Onsager's bound for 160 fermions with eight internal states around a charge 160

In atomic units and in the continuum, 160 fermions of unit mass, each with eight internal states, around a fixed charge 160 have H = Σ (pᵢ²/2 − 160/rᵢ) + Σ 1/rᵢⱼ, with 12720 pairs. Bound the lowest energy E.

Final and intermediate bounds are rounded outwards (lower ones down, upper ones up), with their coefficients rounded in the safe direction. Gaps and percentages come from the printed numbers.

1. Bare shells. The repulsion is positive and can be dropped. The levels −12800/n², with 8n² places each, fill as 8, 32, 72, 48, so E ≥ −12800·(8 + 32/4 + 72/9 + 48/16) = −345600.

2. Screened shells. Let v = δ/(e^(δr) − 1). Lowering the centrifugal 1/r² to v² + δv makes −160v solvable (Eckart), with levels −(160/n − nδ/2)²/2 for all ℓ < n. Once n²δ ≥ 320 a level counts as 0, which is higher. Their filled sum is at least
S = −4(160 − δ/2)² − 16(80 − δ)² − 36(160/3 − 3δ/2)² = −307200 + 8960δ − 98δ², if δ ≥ 20, which unbinds n = 4 and leaves 48 of the 160 at zero energy.
A cloud with potential Q(1/r − v) turns p²/2 − 160/r into Q/160 of the screened operator plus 1 − Q/160 of the bare one, and each is filled separately.

3. One kernel for everything. The kernel w = 1/r − v has a positive Fourier transform (Mathieu's inequality), and w(0) = δ/2. So the w-energy of 160 unit charges and a central −Q, self-energies included, isn't negative: Σ 1/rᵢⱼ ≥ QΣ w(rᵢ) − (160 + Q²)δ/4. Here and below, the rows show the best Q from a scan of integers, and a few others.
Q = 80: E ≥ (1/2)S − (1/2)·345600 − (160/4 + 6400/4)δ ≥ −326400 + 2840δ − 49δ², at least −285300 for δ = 29.
Q = 100: E ≥ (5/8)S − (3/8)·345600 − (160/4 + 10000/4)δ ≥ −321600 + 3060δ − 61.25δ², at least −283400 for δ = 25.
Q = 160: E ≥ S − (160/4 + 25600/4)δ ≥ −307200 + 2520δ − 98δ², at least −296000 for δ = 20.

4. Onsager's inequality. The kernel (1 − e^(−μr))/r < 1/r is positive definite, and completing its square about a potential u(r)/r with u(0) = 0 gives Σ 1/rᵢⱼ ≥ Σ u(rᵢ)/rᵢ − ½∫(u′² + u″²/μ²)dr − 80μ. For u = Q(1 − rv) the integral term is Q²(δ + δ³/(5μ²))(15 − π²)/36, and (15 − π²)/36 < 1/7. The best μ/δ is near (Q²/1400)^(1/3).
Q = 80, μ = 1.7δ: E ≥ (1/2)S − (1/2)·345600 − (6400/7 + 6400/(35·1.7²) + 160·1.7/2)δ ≥ −326400 + 3366δ − 49δ², at least −268600 for δ = 34.
Q = 120, μ = 2.2δ: E ≥ (3/4)S − (1/4)·345600 − (14400/7 + 14400/(35·2.2²) + 160·2.2/2)δ ≥ −316800 + 4401δ − 73.5δ², at least −251000 for δ = 30.
Q = 160, μ = 2.6δ: E ≥ S − (25600/7 + 25600/(35·2.6²) + 160·2.6/2)δ ≥ −307200 + 4986δ − 98δ², at least −243800 for δ = 25.

5. A trial state. For this bound, take the filling 1s⁸ 2p²⁴ 2s⁸ 3d⁴⁰ 3s⁸ 3p²⁴ 4f⁴⁸, which needn't be the atom's own. Average over determinants and drop exchange. By Newton's theorem each pair repels by at most ⟨1/r⟩ of its later member, so each subshell sees a point charge Z* and can be hydrogenic. Within a nodeless one there is a further factor 1 − C(4n, 2n)/16ⁿ, at most 5/8 for 1s, 0.73 for 2p, 0.78 for 3d and 0.81 for 4f. Some combination of hydrogenic 2p and 3p is orthogonal to the 2p already chosen, and serves as 3p with energy at most −Z*²/18; likewise for 2s and 3s.
1s⁸: Z* = 160 − 3.5·5/8 = 157.8125, energy −8·157.8125²/2 ≤ −99619
2p²⁴: Z* = 160 − 8 − 11.5·0.73 = 143.605, energy −24·143.605²/8 ≤ −61867
2s⁸: Z* = 160 − 32 − 3.5 = 124.5, energy −8·124.5²/8 ≤ −15500
3d⁴⁰: Z* = 160 − 40 − 19.5·0.78 = 104.79, energy −40·104.79²/18 ≤ −24402
3s⁸: Z* = 160 − 80 − 3.5 = 76.5, energy −8·76.5²/18 = −2601
3p²⁴: Z* = 160 − 88 − 11.5 = 60.5, energy −24·60.5²/18 ≤ −4880
4f⁴⁸: Z* = 160 − 112 − 23.5·0.81 = 28.965, energy −48·28.965²/32 ≤ −1258
The sum is −210127, and rounding up, E ≤ −210100.

Result: −243800 ≤ E ≤ −210100. Relative to the trial state's total binding, 210100, the gaps are 64.5% (no repulsion), 34.9% (Onsager, one kernel) and 16.0% (Onsager). Screening with Q = 160 closes 75.1% of the first gap.

Uncertified slack: at Q = 160 and δ = 25 the true one-particle levels are 1s⁸ −10878, 2s⁸ −1513, 2p²⁴ −1462, 3s⁸ −125, 3p²⁴ −88, 3d⁴⁰ −6.1, with 48 left near zero. They sum to about −137572, against S ≈ −144450, so step 2 loses 6878. A numerical mean field with exchange gives −221251, which is 11151 below the trial bound. That leaves 15671 of the gap 33700 to Onsager's step and that estimate's own error.

Second case. 160 fermions of unit mass, each with eight internal states, around a fixed charge 174 have H = Σ (pᵢ²/2 − 174/rᵢ) + Σ 1/rᵢⱼ, with 12720 pairs.

1. Bare shells. The levels −15138/n², with 8n² places each, fill as 8, 32, 72, 48, so E ≥ −15138·(8 + 32/4 + 72/9 + 48/16) ≥ −408800.

2. Screened shells. Their filled sum is at least
S = −4(174 − δ/2)² − 16(87 − δ)² − 36(58 − 3δ/2)² = −363312 + 9744δ − 98δ², if δ ≥ 87/4, which unbinds n = 4 and leaves 48 of the 160 at zero energy.

3. Onsager's inequality. The kernel (1 − e^(−μr))/r < 1/r is positive definite, and completing its square about a potential u(r)/r with u(0) = 0 gives Σ 1/rᵢⱼ ≥ Σ u(rᵢ)/rᵢ − ½∫(u′² + u″²/μ²)dr − 80μ. The best μ/δ is near (Q²/1400)^(1/3).
Q = 80, μ = 1.7δ: E ≥ (40/87)S − (47/87)·408800 − (6400/7 + 6400/(35·1.7²) + 160·1.7/2)δ ≥ −387900 + 3366δ − 45.06δ², at least −325100 for δ = 37.
Q = 120, μ = 2.2δ: E ≥ (20/29)S − (9/29)·408800 − (14400/7 + 14400/(35·2.2²) + 160·2.2/2)δ ≥ −377500 + 4401δ − 67.59δ², at least −305900 for δ = 33.
Q = 160, μ = 2.6δ: E ≥ (80/87)S − (7/87)·408800 − (25600/7 + 25600/(35·2.6²) + 160·2.6/2)δ ≥ −367000 + 4986δ − 90.12δ², at least −298100 for δ = 28.
Q = 173, μ = 2.8δ: E ≥ (173/174)S − (1/174)·408800 − (29929/7 + 29929/(35·2.8²) + 160·2.8/2)δ ≥ −363600 + 5079δ − 97.44δ², at least −297500 for δ = 26.

4. A trial state.
1s⁸: Z* = 174 − 3.5·5/8 = 171.8125, energy −8·171.8125²/2 ≤ −118078
2p²⁴: Z* = 174 − 8 − 11.5·0.73 = 157.605, energy −24·157.605²/8 ≤ −74518
2s⁸: Z* = 174 − 32 − 3.5 = 138.5, energy −8·138.5²/8 ≤ −19182
3d⁴⁰: Z* = 174 − 40 − 19.5·0.78 = 118.79, energy −40·118.79²/18 ≤ −31357
3s⁸: Z* = 174 − 80 − 3.5 = 90.5, energy −8·90.5²/18 ≤ −3640
3p²⁴: Z* = 174 − 88 − 11.5 = 74.5, energy −24·74.5²/18 ≤ −7400
4f⁴⁸: Z* = 174 − 112 − 23.5·0.81 = 42.965, energy −48·42.965²/32 ≤ −2768
The sum is −256943, and rounding up, E ≤ −256900.

Result: −297500 ≤ E ≤ −256900. Relative to the trial state's total binding, 256900, the gaps are 59.1% (no repulsion) and 15.8% (Onsager). Screening with Q = 173 closes 73.3% of the first gap.

Uncertified slack: at Q = 173 and δ = 26 the true one-particle levels are 1s⁸ −12973, 2s⁸ −1872, 2p²⁴ −1817, 3s⁸ −189, 3p²⁴ −147, 3d⁴⁰ −54, 4s⁸ −0.40, 4p²⁴ −0.13, 5s⁸ −0.11, 5p⁸ −0.056. They sum to about −169576, against (173/174)S − (1/174)·408800 ≈ −177553, so step 2 loses 7977. A numerical mean field with exchange gives −270489, which is 13589 below the trial bound. That leaves 19034 of the gap 40600 to Onsager's step and that estimate's own error.